Error bounds on the π population of C3 in 3-aminopyrrole

3-Aminopyrrole, C₄H₆N₂, is the planar ring NH–CH–C(NH₂)–CH–CH, numbered 1 to 5 in that order, with N6 on C3. The ring atoms lie on a circle in the yz plane, with z pointing from its centre to N1 and numbers increasing from +z towards +y, and outside bonds are radial (120° angles within substituents). It has N1–C2 = 1.38, C2–C3 = 1.40, C3–C4 = 1.43, C4–C5 = 1.39, C5–N1 = 1.36, C3–N6 = 1.38, N–H = 1.01 and C–H = 1.09 Å. Ĥ is the Coulomb Hamiltonian of 8 π electrons (36 more are frozen) in 6 orbitals: π₁² π₂² π₃² π₄² of Hartree–Fock (RHF) in cc-pVDZ, and the 2 virtual π combinations closest to the STO-3G space. Its rounded integrals define a finite-basis problem, not the continuum one. Energies are in mEh, with totals counted from E(RHF) = −263.849 Eh. The Fock levels are π₁ −560 (40% on N1), π₂ −457 (61% on N6), π₃ −307 (50% on C4), π₄ −254 (40% on C2), π₅ 303 (38% on C5) and π₆ 395 (44% on C3). Percentages are uncertified weights of orbitals on atoms and, below, of vectors in excitations i → a of the RHF determinant (only the largest are listed).

ψ is the lowest of 105 ¹A′ states (in Cs), and A is the π population of C3, the number of electrons in its atomic orbital. Operators are projected on these states. Atomic orbitals are the valence STO-3G functions, projected on the active orbitals and Löwdin-orthogonalized. Enclose ⟨A⟩ in ψ from the means E, a and standard deviations σ, Δ of Ĥ, A in trial states φ: Ritz vectors in the Hartree–Fock determinant's Krylov spaces. A sharp floor under the second level may be used. Bounds are rounded outwards. Widths are taken from the printed bounds; other table entries, intermediate steps and diagnostics use unrounded values.

As an exception, ratios quoted in the text come from the printed numbers. Bounds on sin θ and the margin after ± are rounded up, and the worst-case cos θ down.

The one-electron matrix of A has the rounded eigenvalues 0 (×5), 1. Filling the unrounded ones from either end with 4 pairs gives A₋ = 0 ≤ A ≤ A₊ = 2. Shell by shell, RHF gives 2×0.1260 (π₁) + 2×0.1677 (π₂) + 2×0.0272 (π₃) + 2×0.1770 (π₄) ≈ 0.996. The determinant's Δ² = 2×0.279² (π₄ → π₆) + 2×0.271² (π₂ → π₆) + 2×0.235² (π₁ → π₆) + 2×0.109² (π₃ → π₆) + 2×0.106² (π₄ → π₅) + 2×0.103² (π₂ → π₅) + … ≈ 0.707², and its σ² = 197² is 12% π₃² → π₅², 12% π₄² → π₅² and 9.6% π₃ π₄ → π₅ π₆. The second ¹A′ level (28% π₄ → π₅), rounded down, is β = 258. A verified Cholesky factorization of Ĥ − β plus a rank-one term proves that only ψ lies below it (this step needs the whole matrix, and is not timed below).

Write ψ = φ cos θ + χ sin θ, with χ ⊥ φ. Any admixture of levels above β adds to the spread of φ's energy, so (Temple, Eckart) tan θ ≤ σ/(β − E), which for Krylov 2 is 70.13/(258 + 40.7): at worst, sin θ = 0.2286 and cos θ = 0.9735. If B ⪰ 0 has mean b in φ, Cauchy–Schwarz gives ⟨B⟩ ≥ ⟨ψ|B|φ⟩²/b ≥ (b cos θ − Δ sin θ)²/b for a positive bracket (Weinhold). Here a = 1.000 and Δ = 0.6370. For B = A the bracket is 1.000×0.9735 − 0.6370×0.2286 = 0.828, so ⟨A⟩ ≥ 0.828²/1.000 ≈ 0.68. For B = 2 − A the bracket is 1.000×0.9735 − 0.6370×0.2286 = 0.828, so ⟨A⟩ ≤ 2 − 0.828²/1.000 ≈ 1.32. Without Δ, the bound a ± (A₊ − A₋) sin θ = 1.000 ± 0.458 is 1.4 times as wide.

The same steps for each trial state, with the milliseconds taken to find it, give:
φ | dimension | ms | E | σ | a | Δ | sin θ ≤ | lower | upper
RHF | 1 | <0.1 | 0.0 | 197 | 0.996 | 0.707 | 0.607 | 0.13 | 1.87
Krylov 2 | 2 | 0.1 | −40.7 | 70.1 | 1.000 | 0.637 | 0.229 | 0.68 | 1.32
Krylov 4 | 4 | 0.2 | −45.1 | 13.4 | 1.010 | 0.627 | 0.0442 | 0.95 | 1.07
Krylov 6 | 6 | 0.3 | −45.3 | 3.23 | 1.013 | 0.627 | 0.0107 | 1.000 | 1.027
Krylov 8 | 8 | 0.3 | −45.3 | 0.630 | 1.0146 | 0.627 | 0.00208 | 1.0119 | 1.0172
Krylov 12 | 12 | 0.4 | −45.3 | 0.0327 | 1.01462 | 0.627 | 0.000108 | 1.01448 | 1.01476

The RHF value, 0.995825, is first excluded by Krylov 6, and Krylov 12 proves that correlation in this space raises ⟨A⟩ by 0.01865 to 0.01894. The width at Krylov 12 is 1.5% of 0.0188, the distance from RHF's 0.9958 to the uncertified true 1.0146.

Diagonalization (uncertified) gives E₀ = −45.28 and ⟨A⟩ = 1.014631, and locates the slack. For some of the trial states, the table compares the bound on sin θ that an exact E₀ would allow with the true value, and then shows what the error χ is made of and how much it changes ⟨A⟩:
φ | E − E₀ | Eckart's √((E − E₀)/(β − E₀)) | true sin θ | χ | cosine of χ and (A − a)φ | linear term, sin 2θ ⟨χ, Aφ⟩ | ⟨A⟩ − a
Krylov 2 | 4.6 | 0.13 | 0.075 | 80% doubles | 0.15 | 0.014 | 0.014
Krylov 4 | 0.17 | 0.024 | 0.015 | 45% doubles | 0.24 | 0.0045 | 0.0046
Krylov 6 | 0.011 | 0.0060 | 0.0044 | 85% singles | 0.22 | 0.0012 | 0.0012
Krylov 8 | 0.00041 | 0.0012 | 0.00079 | 46% singles | 0.057 | 5.6×10⁻⁵ | 5.7×10⁻⁵

At Krylov 4, the bound on sin θ is 2.9 times the truth: it allows for an error only 303 above E₀, while the root-mean-square excitation is 873.

With Krylov 12's sin θ ≤ 0.000108, the same quantity at some other places is bounded too:
place | range | RHF | a | Δ | lower | upper
N1 | [0, 2] | 1.6157 | 1.61579 | 0.524 | 1.61567 | 1.61590
C2 | [0, 2] | 1.2542 | 1.23382 | 0.596 | 1.23369 | 1.23395
C4 | [0, 2] | 1.1848 | 1.16600 | 0.609 | 1.16586 | 1.16614
C5 | [0, 2] | 1.062 | 1.08079 | 0.610 | 1.08065 | 1.08092
N6 | [0, 2] | 1.8875 | 1.88899 | 0.318 | 1.88892 | 1.88906

This proves the order C3 < C5 < C4 < C2 < N1 < N6.